A moment bootstrap for the Kondo–Hubbard model on the square lattice at n = 7/8

Spin-½ electrons move on an infinite two-dimensional lattice. Each site i also has a localized spin ½, labelled i′. The bond vectors, in the lattice basis, are (1,0), (0,1). Each site has four bonds.

  H = −Σ_bonds t T_ij + Σ_sites [U d_i + J_K S_i·S_i′],

with T_ij = Σ_σ (c†_iσ c_jσ + h.c.), n_i = n_i↑ + n_i↓, d_i = n_i↑ n_i↓ and S_i the spin at i. Here t = 1, U = 2 and J_K = 4. There are n = 7/8 electrons per site, and e is the ground-state energy per site. Which families of operators raise the lower bound on e most?

Bounds on e are rounded outwards (lower ones down, upper ones up). Gaps and percentages come from the rounded bounds.

For any operators O_a, the matrix ⟨O_a† O_b⟩ is positive semidefinite. The expectation values (moments) of a ground state averaged over the symmetries of H obey this. So the least energy of all symmetric moments that do, and that have the given density, is a lower bound, which a sum of squares certifies. Sites are named by position, so 10 is the site at (1,0). The equation of motion
  [c↑(11), H] = −[c↑(01) + c↑(10) + c↑(12) + c↑(21)] + 2 n↓(11) c↑(11) + 2(S(11′)·σ c(11))↑
suggests which O to try, with σ the Pauli matrices.

Positive density matrices on single bonds, kept throughout, give e ≥ −4.0197. At that optimum the amplitudes g = ⟨c†_i↑ c_j↑⟩ around the unprimed orbital of a site have Σg² = 4 × 0.3244² ≈ 0.421, above Pauli's limit ⟨n↑⟩(1 − ⟨n↑⟩) = 0.438 × 0.562 ≈ 0.246. Operators are taken from windows: those of radius 0 to 2, counted in bonds, around the site 00 hold 1, 5 and 13 sites. Taking as O every c_i and c†_i in the largest window gives −3.8685. That optimum has Σg² = 4 × 0.221² ≈ 0.195. The orbital is empty, spin up, spin down or doubly occupied with probabilities 0.173, 0.3895, 0.3895 and 0.048, for which Cauchy–Schwarz allows 0.3895(√0.173 + √0.048)² ≈ 0.157, so no state has these moments. Adding b_iσ = (2n_i,−σ − 1)c_iσ and S_i′ c_i gives −3.1984. With windows of radius 0, 1 and 2 this bound is −4.0197, −3.2411 and −3.1984.

Upper bounds come from trial states. Uncorrelated sites, filled at random so as to minimize just the on-site terms, have energy −2.625. A Fermi sea among frozen local spins (hardly any net spin) gives e ≤ −1.6669. Separate strips holding 3/4 of the bonds, in matrix-product states of bond dimension 120, give e ≤ −2.9759. A gap is the distance from a lower bound to −2.9759, relative to the energy −2.625 + 2.9759 = 0.3509 gained over the uncorrelated sites.

Each round now tries every remaining family and keeps the best. One-site operators fill the window of radius 2, and the others that of radius 1, which has 4 bonds. Here a pair i, j is a bond; a triple i, j, k is any three connected sites; l is two bonds from i; ñ_i = n_i − 1. Adjoints and all spin components are included, and an index may be primed. A ground state also has ⟨[H, O]⟩ = 0, which is tried for number-conserving O of low degree whose equation needs no new moments. Each entry is the rise of the rounded lower bound, in percent of the distance 0.2225 from −3.1984 to the upper bound, and 0 stands for anything under 0.05.
family | new moments at first | round 1 | round 2 | round 3 | round 4 | round 5 | round 6
{n_i, n_i², S_i S_i′, S_i, c†_i c_j} | 113 | 0 | 0.1 | 0.2 | 0 | 0 | 0
{c_i c_i, c_i c_j} | 16 | 0 | 0 | 0 | 0.1 | 0 | 0
ñ_i c_j | 38 | 1.7 | 2.6 | 0.8 | 2.8 | kept | kept
S_i c_j | 108 | 14.7 | kept | kept | kept | kept | kept
c†_i c_j c_j | 38 | 2.0 | 1.1 | 0.4 | 1.9 | 2.6 | kept
S_i S_j | 26 | 0 | 0 | 0 | 0 | 0 | 0
S_i b_j | 108 | 4.7 | 7.6 | kept | kept | kept | kept
c†_i c_j c_k | 234 | 0 | 3.0 | 1.8 | kept | kept | kept
c†_i c_l | 15 | 0 | 0 | 0 | 0 | 0 | 0
S_i c_l | 155 | 3.5 | 1.1 | 0.9 | 0.8 | 0.8 | 0.8
⟨[H, O]⟩ = 0 | 0 | no equations | 0.7 | 0.1 | 0.6 | 1.1 | 1.4
Once S_i c_j is in, the gain from c†_i c_j c_k grows from 0% to 3.0%. Most of what S_i c_l offered in round 1 is also supplied by S_i c_j. Most of what ñ_i c_j offered in round 2 is also supplied by S_i b_j.

In the ladder each row adds to those above it. The last columns are some uncertified means at one optimum. Sums and limits use their unrounded values.
added | moments | largest matrix | seconds for this solve alone | lower bound | gap | S_i·S_i′ | d_i | T_ij | Σg² | its Cauchy–Schwarz limit
bonds only | 36 | 10 | <0.1 | −4.0197 | 297% | −0.406 | 0.100 | 1.298 | 0.421 | 0.211
c_i | 43 | 13 | <0.1 | −3.8685 | 254% | −0.549 | 0.048 | 0.884 | 0.195 | 0.157
{b_i, S_i′ c_i} | 85 | 39 | <0.1 | −3.1984 | 63% | −0.599 | 0.014 | 0.416 | 0.043 | 0.102
S_i c_j | 193 | 55 | 0.2 | −3.1658 | 54% | −0.593 | 0.021 | 0.418 | 0.044 | 0.115
S_i b_j | 305 | 71 | 0.5 | −3.1488 | 49% | −0.598 | 0.021 | 0.399 | 0.040 | 0.116
c†_i c_j c_k | 586 | 107 | 2 | −3.1447 | 48% | −0.597 | 0.021 | 0.399 | 0.040 | 0.115
ñ_i c_j | 616 | 115 | 2 | −3.1385 | 46% | −0.597 | 0.021 | 0.396 | 0.039 | 0.115
c†_i c_j c_j | 644 | 123 | 3 | −3.1327 | 45% | −0.597 | 0.022 | 0.395 | 0.039 | 0.117
⟨[H, O]⟩ = 0 | 644 | 123 | 2 | −3.1296 | 44% | −0.604 | 0.020 | 0.377 | 0.036 | 0.114
all the others at once | 1067 | 147 | 5 | −3.1271 | 43% | −0.605 | 0.020 | 0.375 | 0.035 | 0.114

From the bound −3.1296 after round 6, leaving out {b_i, S_i′ c_i} costs 0.1294; c_i costs 0.0430; S_i c_j costs 0.0406; ñ_i c_j costs 0.0100; c†_i c_j c_k costs 0.0094; c†_i c_j c_j costs 0.0064; S_i b_j costs 0.0045; ⟨[H, O]⟩ = 0 costs 0.0031.

The gap 0.1512 of the best bound splits among the terms of H by the difference of their uncertified means:
term | coefficient per site | mean in the bound | in the best trial state | part of the gap
S_i·S_i′ | 4 | −0.6047 | −0.6226 | −0.072
d_i | 2 | 0.0204 | 0.0154 | −0.010
T_ij | −2 | 0.3745 | 0.2581 | 0.233

Result: −3.1271 ≤ e ≤ −2.9759, a gap of 43%.